An infinite planar polyene chain of SiH, with a cell of 7.1 bohr and model ions

The chain runs along x with period a = 7.1 bohr, and each cell holds Si at (0, 1, 0), (1/2, −1, 0) and H at (0, 3.8, 0), (1/2, −3.8, 0), given as (x/a, y, z) with y and z in bohr. The atoms are clamped model ions, with Z = 4, r_c = 1 for Si, and Z = 1, r_c = 0 for H (a bare nucleus). They repel as point charges, and attract an electron by −Z[erf(2r/r_c + 2) + erf(2r/r_c − 2)]/2r. Electrons, N = 10 per cell, move in all of three-dimensional space with kinetic energy p²/2 and repulsion 1/r (atomic units). Bound the ground-state energy per cell, e, in the limit of long periodic supercells.

Bounds are rounded outwards (lower ones down, upper ones up). Gaps and percentages come from the printed numbers.

From below. Replace the repulsion by erf(r/s)/r with s = 1.8, which is smaller and has a positive Fourier transform. Its energy then lies above its tangent at any reference charge (Onsager). Neutralize each ion by Gaussian clouds ∝ exp(−r²/w²), with the charges Si 4 (w = 2); H 0.6 (w = 0.48) + 0.4 (w = 2.1). The electrons become independent, and a cloud of charge q adds q erf(r/√(w² + s²))/r to its ion's potential, which makes it short-ranged:

r | 0.5 | 1 | 2 | 3 | 5
Si | 1.0 | −0.40 | −0.58 | −0.15 | −0.0069
H | −1.5 | −0.51 | −0.10 | −0.021 | −0.00086

The constants per cell are −N/(s√π) = −3.134 for the electrons' self-energy, −5.841 for the clouds', and 1.239 from the leftover repulsions Σqq′ erfc(d/√(w² + w′² + s²))/d between sites at distance d. They come from these pairs, at unrounded d:

pair | d | number per cell | energy
Si–H | 2.800 | 2 | 0.534
Si–Si | 4.075 | 2 | 0.673
Si–H | 5.970 | 4 | 0.018
Si–Si | 7.100 | 2 | 0.012
others | – | – | 0.002

Neumann walls can only lower the levels, so cut space at a centred tube of cross-section 16 × 11. Outside it the potential exceeds −0.0064, so nothing there lies below the Fermi level, −0.0513. Each screened ion's potential is negative from the walls on, so adding its mirror images lowers the potential inside and makes it periodic. Those bands are certified with 4403 cosine and plane waves, where a Schur complement for the others costs 0.076, and on 19 k-points, where concavity in k costs 0.0027. With both allowances they sum to at least −3.002, and the occupied ones, with all but the farthest waves' part of that complement, are:

band | parity | near k = 0 | sampled range | electrons | energy
1 | even in z | −0.518 | −0.518 to −0.438 | 2 | −0.981
2 | even in z | −0.369 | −0.437 to −0.369 | 2 | −0.776
3 | even in z | −0.256 | −0.272 to −0.256 | 2 | −0.524
4 | even in z | −0.172 | −0.271 to −0.172 | 2 | −0.468
5 | odd in z | −0.141 | −0.141 to −0.051 | 1.99997 | −0.221
6 | odd in z | 0.021 | −0.050 to 0.028 | 0.00003 | −2×10⁻⁶
The energies total −2.970. Concavity, the farthest waves and rounding take off another 0.032.

From above. Take Bloch orbitals that vanish on the walls (3881 waves, periodic parts frozen around each of 7 k-points). Confining the electric field to the tube can only raise its energy (Thomson), which bounds the electrostatics by an Ewald sum over mirror images, whose cores only repel. The freezing damps exchange at separation r by no more than a factor 1 − (r/27)², and what lies beyond is negative and dropped.

trial state | kinetic | ions and Hartree ≤ | exchange ≤ | e ≤ | time
unpolarized | 3.852 | −9.516 | −2.643 | −8.30 | 6 s

The lower bound depends on the clouds as follows, each with its own s. The sums list the three constants in the order above, and gaps are relative to the trial state's exchange energy.

clouds | s | constants + bands | e ≥ | gap to −8.30, over 2.643 | time
points (w = 0) | 2.6 | −2.170 − 7.378 + 0.578 − 2.901 | −11.88 | 135% | 27 s
Si 4 (w = 2); H 1 (w = 1.1) | 1.8 | −3.134 − 5.859 + 1.190 − 2.938 | −10.75 | 93% | 33 s
Si 4 (w = 2); H 0.6 (w = 0.48) + 0.4 (w = 2.1) | 1.8 | −3.134 − 5.841 + 1.239 − 3.002 | −10.74 | 92% | 33 s

At fixed clouds, s trades two losses, measured here in the best trial state: the dropped repulsion erfc(r/s)/r, mirror images included, and the energy of the density's fluctuations about its mean.

s | dropped repulsion | fluctuations | constants + bands | e ≥
0.81 | 0.234 | 4.53 | −6.965 − 6.815 + 0.744 − 0.625 | −13.67
1.3 | 0.582 | 2.15 | −4.340 − 6.348 + 0.940 − 1.510 | −11.26
1.8 | 1.08 | 1.20 | −3.134 − 5.841 + 1.239 − 3.002 | −10.74
2.2 | 1.56 | 0.812 | −2.564 − 5.440 + 1.543 − 4.430 | −10.90
2.7 | 2.25 | 0.535 | −2.090 − 4.965 + 1.995 − 6.376 | −11.44

The walls can also be moved in. The spreads are the electrons' uncertified rms y and z.

tube | potential outside ≥ | e ≥ (Neumann) | spread | e ≤ (Dirichlet) | spread
13 × 8 | −0.081 | −10.83 | some at the floor | −8.16 | 2.32, 1.27
14 × 9 | −0.037 | −10.78 | 2.37, 1.42 | −8.25 | 2.34, 1.33
16 × 11 | −0.0064 | −10.74 | 2.35, 1.42 | −8.30 | 2.36, 1.39

So −10.74 ≤ e ≤ −8.30, a gap of 0.244 per electron. Per cell it is 92% of the trial exchange energy and 29% of the upper bound's size. Narrowing the tube to 13 × 8 costs 0.09 below and 0.14 above, and there the proved floor outside, which is not sharp, limits the Fermi level. At s = 1.8 the two losses make up 44.3% and 49.2% of the gap, and the band sum's allowances 3.2%, which leaves 3.3% for the rest.